Ground-state energy in 4 dimensions of matter with the Yukawa repulsion exp(−5r)/r

Identical classical particles lie in 4 dimensions at mean density 1, with the pair energy v(r) = exp(−5r)/r. Bound e₀, the infimum of the energy per particle e over all periodic configurations, with any cell and any number of particles in it.

Bounds are rounded outwards (lower ones down, upper ones up). Gaps come from the printed bounds, and shares of the slack are rounded so that they add up.

The potential is a mixture of Gaussians, v = ∫ exp(−τr²) dμ with dμ = exp(−6.25/τ) dτ/√(πτ). Each is positive and has a positive transform, so it contributes at least the larger of 0 and [(π/τ)² − 1]/2. So split v at τ = π into the narrow part s and the wide part w, with ŵ(k) = ∫₀^π (π/τ)² exp(−π²k²/τ) dμ. Poisson summation gives
e = b + ½ Σ n s(r) + ½ Σ m ŵ(k),
where n is the mean number of partners at distance r, m ≥ 0 is the Bragg intensity at |k| > 0 (1 for each reciprocal vector of a lattice), and transforms use exp(−2πik·x). Both sums are nonnegative, as in Onsager's argument, so e₀ ≥ b = [ŵ(0) − w(0)]/2 ≈ (0.0833009 − 0.043173)/2, which rounds down to 0.0200639.

Crystals, with both sums taken over all shells and their tails bounded:
crystal | first two r (n) | ½ Σ n s | first two k (m) | ½ Σ m ŵ | e, at most
D₄ | 1.189 (24), 1.682 (24) | 0.005562 | 1.189 (24), 1.682 (24) | 0.003242 | 0.028868
A₄ | 1.156 (20), 1.636 (30) | 0.006328 | 1.094 (10), 1.34 (20) | 0.003689 | 0.030081
A₄* | 1.094 (10), 1.34 (20) | 0.0066392 | 1.156 (20), 1.636 (30) | 0.0036032 | 0.030307
ℤ⁴ | 1 (8), 1.414 (24) | 0.0108170 | 1 (8), 1.414 (24) | 0.0054301 | 0.036312

The sums can't both be small. For any radial Schwartz function g, Σ n g(r) − Σ m ĝ(k) = ĝ(0) − g(0), so g ≤ s and ĝ ≥ −ŵ give Cohn and Kumar's bound e₀ ≥ b + [ĝ(0) − g(0)]/2. One shell, the same in r and k, satisfies this identity for every cubic in x = πr² times e⁻ˣ if x² − 6x + 6 = 0 and n = m = eˣ/(x − 1). The larger root is x = 4.732, so r = 1.2273 and n = 30.42. A cubic can thus gain at most (30.42/2)(0.0003207 + 0.0001917), which rounds up to 0.00780. With x = πr² and y = πk², the transform takes x, x², x³ times e⁻ˣ to 2 − y, 6 − 6y + y², 24 − 36y + 12y² − y³ times e⁻ʸ. So
g = (0.00324 + 0.00362x + 0.00503x² − 0.000912x³) e⁻ˣ has
ĝ = (0.018772 − 0.000968y − 0.005914y² + 0.000912y³) e⁻ʸ.
Interval arithmetic proves both inequalities for this pair, which gains 0.007766: e₀ ≥ 0.0278.

Optimized polynomials, verified in the same way. Gaps are relative to the upper bound. The shells (uncertified) are the first with a weight over 0.001 in the relaxed optimum, the cheapest n, m ≥ 0 that obey Poisson's formula to that degree. No configuration need have them.
degree | r (n) | k (m) | lower bound | gap | seconds
3 | 1.227 (30.4) | 1.227 (30.4) | 0.02785 | 3.5% | 0.1
7 | 1.207 (26.9), 1.938 (101) | 1.206 (26.9), 1.938 (101) | 0.028429 | 1.5% | 0.1
11 | 1.205 (26.5), 1.904 (83.1) | 1.204 (26.5), 1.904 (83.1) | 0.028483 | 1.3% | 0.2
19 | 1.204 (26.4), 1.891 (76.1) | 1.204 (26.4), 1.891 (76.1) | 0.028500 | 1.3% | 0.2
31 | 1.204 (26.4), 1.89 (75.7) | 1.204 (26.4), 1.89 (75.7) | 0.028501 | 1.3% | 0.3
So 0.028501 ≤ e₀ ≤ 0.028868.

On the D₄ crystal, the slack n (s − g)/2 or m (ŵ + ĝ)/2 of the last g is shared as 5.2% at r = 1.189, 39.7% at r = 1.682, 6.7% at r = 2.06, 4.0% at k = 1.189, 37.0% at k = 1.682, 6.6% at k = 2.06 and 0.8% farther out.

With the g of degree 31, Σ n (s − g) is at most twice the gap of 0.000367 in any configuration at least as good as the best crystal here. For r ≤ 0.95, s − g ≥ 0.0018, so a particle averages at most 0.41 partners there, where an ideal gas has 4.0.